27 free fermions in a floor plan of twelve rectangles

· · · A ·
· B C D ·
E F G H ·
I · J K L

The lettered columns are 2, 2, 3, 1 and 2 wide, and the rows, from the top, 1, 3, 2 and 1 high. Spinless fermions fill the lowest 27 levels λₙ of the continuum −∇² in their union, which has hard walls. Bound each level and the total energy. How sharp is Yang's inequality?

Bounds are rounded outwards (lower ones down, upper ones up). Gaps and percentages come from the printed bounds.

With area 43, the Li–Yau bound on the sum is 2π×27²/43 ≥ 106.5. Cutting the region into rectangles, and freeing each side that isn't entirely wall, lowers every level. A rectangle's levels are π² times the sum of (half-waves/length)² along x and y:

piece | size | hard on | levels/π²
A | 1×1 | left, right, top | too high: 1 + (1/2)² = 5/4
B | 2×3 | left, top | (1/4)² + (1/6)² = 13/144; (1/4)² + (1/2)² = 5/16; (3/4)² + (1/6)² = 85/144; (1/4)² + (5/6)² = 109/144; too high: (3/4)² + (1/2)² = 13/16
CDGH | 4×5 | right | (1/8)² + 0 = 1/64; (1/8)² + (1/5)² = 89/1600; (3/8)² + 0 = 9/64; (1/8)² + (2/5)² = 281/1600; (3/8)² + (1/5)² = 289/1600; (3/8)² + (2/5)² = 481/1600; (1/8)² + (3/5)² = 601/1600; (5/8)² + 0 = 25/64; (5/8)² + (1/5)² = 689/1600; (3/8)² + (3/5)² = 801/1600; (5/8)² + (2/5)² = 881/1600; (1/8)² + (4/5)² = 1049/1600; (5/8)² + (3/5)² = 1201/1600; (7/8)² + 0 = 49/64; too high: (3/8)² + (4/5)² = 1249/1600
EI | 2×3 | left, bottom, top | (1/4)² + (1/3)² = 25/144; (1/4)² + (2/3)² = 73/144; (3/4)² + (1/3)² = 97/144; too high: (3/4)² + (2/3)² = 145/144
F | 2×2 | bottom | 0 + (1/4)² = 1/16; (1/2)² + (1/4)² = 5/16; 0 + (3/4)² = 9/16; too high: (1/2)² + (3/4)² = 13/16
JK | 4×1 | left, bottom | (1/8)² + (1/2)² = 17/64; (3/8)² + (1/2)² = 25/64; (5/8)² + (1/2)² = 41/64; too high: (7/8)² + (1/2)² = 65/64
L | 2×1 | right, bottom, top | too high: (1/4)² + 1 = 17/16

Hard partitions raise every level:

piece | size | levels/π²
A | 1×1 | too high: 1 + 1 = 2
BCDFGH | 6×5 | (1/6)² + (1/5)² = 61/900; (1/3)² + (1/5)² = 34/225; (1/6)² + (2/5)² = 169/900; (1/3)² + (2/5)² = 61/225; (1/2)² + (1/5)² = 29/100; (1/6)² + (3/5)² = 349/900; (1/2)² + (2/5)² = 41/100; (1/3)² + (3/5)² = 106/225; (2/3)² + (1/5)² = 109/225; (2/3)² + (2/5)² = 136/225; (1/2)² + (3/5)² = 61/100; (1/6)² + (4/5)² = 601/900; (5/6)² + (1/5)² = 661/900; (1/3)² + (4/5)² = 169/225; (2/3)² + (3/5)² = 181/225; (5/6)² + (2/5)² = 769/900; (1/2)² + (4/5)² = 89/100; (1/6)² + 1 = 37/36; 1 + (1/5)² = 26/25; (5/6)² + (3/5)² = 949/900; (2/3)² + (4/5)² = 244/225; (1/3)² + 1 = 10/9; too high: 1 + (2/5)² = 29/25
EI | 2×3 | (1/2)² + (1/3)² = 13/36; (1/2)² + (2/3)² = 25/36; 1 + (1/3)² = 10/9; too high: (1/2)² + 1 = 5/4
JKL | 6×1 | (1/6)² + 1 = 37/36; (1/3)² + 1 = 10/9; too high: (1/2)² + 1 = 5/4

Crouzeix–Raviart levels μₙ on triangles of diameter at most h give 1/λₙ ≤ 1/μₙ + (0.1893h)² (Liu). This proves λ₃₁ ≥ 11.4, which lets the Lehmann–Goerisch method turn 30 piecewise polynomial Ritz functions into lower bounds. Level by level, there are four lower bounds and two upper ones:

n | ≥ cut | ≥ enclosing 10×7 box | ≥ Liu | ≥ Lehmann | ≤ Ritz | ≤ partitioned
1 | 0.15 | 0.30 | 0.58 | 0.5841 | 0.5842 | 0.67
2 | 0.54 | 0.59 | 1.34 | 1.3474 | 1.3475 | 1.50
3 | 0.61 | 0.90 | 1.51 | 1.5200 | 1.5201 | 1.86
4 | 0.89 | 1.08 | 2.21 | 2.2350 | 2.2351 | 2.68
5 | 1.38 | 1.20 | 2.47 | 2.4974 | 2.4975 | 2.87
6 | 1.71 | 1.69 | 2.87 | 2.8979 | 2.8980 | 3.57
7 | 1.73 | 1.78 | 3.01 | 3.0337 | 3.0338 | 3.83
8 | 1.78 | 1.91 | 3.56 | 3.5937 | 3.5938 | 4.05
9 | 2.62 | 2.20 | 4.06 | 4.1048 | 4.1050 | 4.65
10 | 2.96 | 2.38 | 4.46 | 4.5090 | 4.5091 | 4.79
11 | 3.08 | 2.66 | 4.81 | 4.8639 | 4.8640 | 5.97
12 | 3.08 | 2.70 | 5.07 | 5.1347 | 5.1348 | 6.03
13 | 3.70 | 3.27 | 5.29 | 5.3592 | 5.3593 | 6.60
14 | 3.85 | 3.32 | 6.08 | 6.1573 | 6.1574 | 6.86
15 | 3.85 | 3.39 | 6.34 | 6.4352 | 6.4353 | 7.25
16 | 4.25 | 3.61 | 6.73 | 6.8338 | 6.8340 | 7.42
17 | 4.94 | 3.75 | 6.95 | 7.0406 | 7.0408 | 7.94
18 | 5.00 | 4.11 | 7.06 | 7.1826 | 7.1827 | 8.44
19 | 5.43 | 4.28 | 7.38 | 7.4963 | 7.4965 | 8.79
20 | 5.55 | 4.35 | 7.63 | 7.7494 | 7.7496 | 10.15
21 | 5.82 | 4.80 | 8.44 | 8.6053 | 8.6056 | 10.15
22 | 6.32 | 5.03 | 8.70 | 8.8739 | 8.8743 | 10.27
23 | 6.47 | 5.13 | 8.76 | 8.9448 | 8.9452 | 10.41
24 | 6.64 | 5.36 | 9.38 | 9.5922 | 9.5931 | 10.71
25 | 7.40 | 5.43 | 9.89 | 10.0736 | 10.0757 | 10.97
26 | 7.47 | 5.64 | 10.04 | 10.2622 | 10.2639 | 10.97
27 | 7.55 | 5.69 | 10.26 | 10.4688 | 10.4712 | 10.97

Below, bracketing sums the cut and partitioned columns, and the finer Liu row and the last row sum theirs. The other rows are separate runs. Rows with a polynomial degree use Lehmann–Goerisch and Ritz, on meshes that are plain or graded towards the re-entrant corners. Liu's totals are compared with the last upper bound.

method | size | total ≥ | total ≤ | gap/upper | time
bracketing | 7 and 4 pieces | 104 | 181 | 43% | –
Liu, h = 0.75 | 676 edges | 128.0 | – | 19% | 0.1 s
Liu, h = 0.19 | 11200 edges | 154.8 | – | 1.7% | 2.7 s
degree 2 | 205 functions | no bound, as Ritz value 30 is 12.53 | 166.6 | – | 20 ms
degree 3 | 484 functions | 142 | 159 | 11% | 70 ms
degree 3, graded | 994 functions | 148.6 | 158.0 | 5.9% | 0.1 s
degree 5, graded | 4296 functions | 157.396 | 157.408 | 0.0076% | 0.4 s

In the plane, Yang's second inequality limits each level to three times the mean of those before it. For n = 2 to 27, the Ritz values make that at most 1.76, 2.90, 3.46, 4.27, 4.92, 5.55, 6.05, 6.65, 7.28, 7.90, 8.51, 9.09, 9.62, 10.3, 10.9, 11.5, 12.1, 12.6, 13.1, 13.6, 14.2, 14.8, 15.3, 15.9, 16.5, 17.0. It comes closest at n = 2, where Lehmann's bound is 77% of the limit.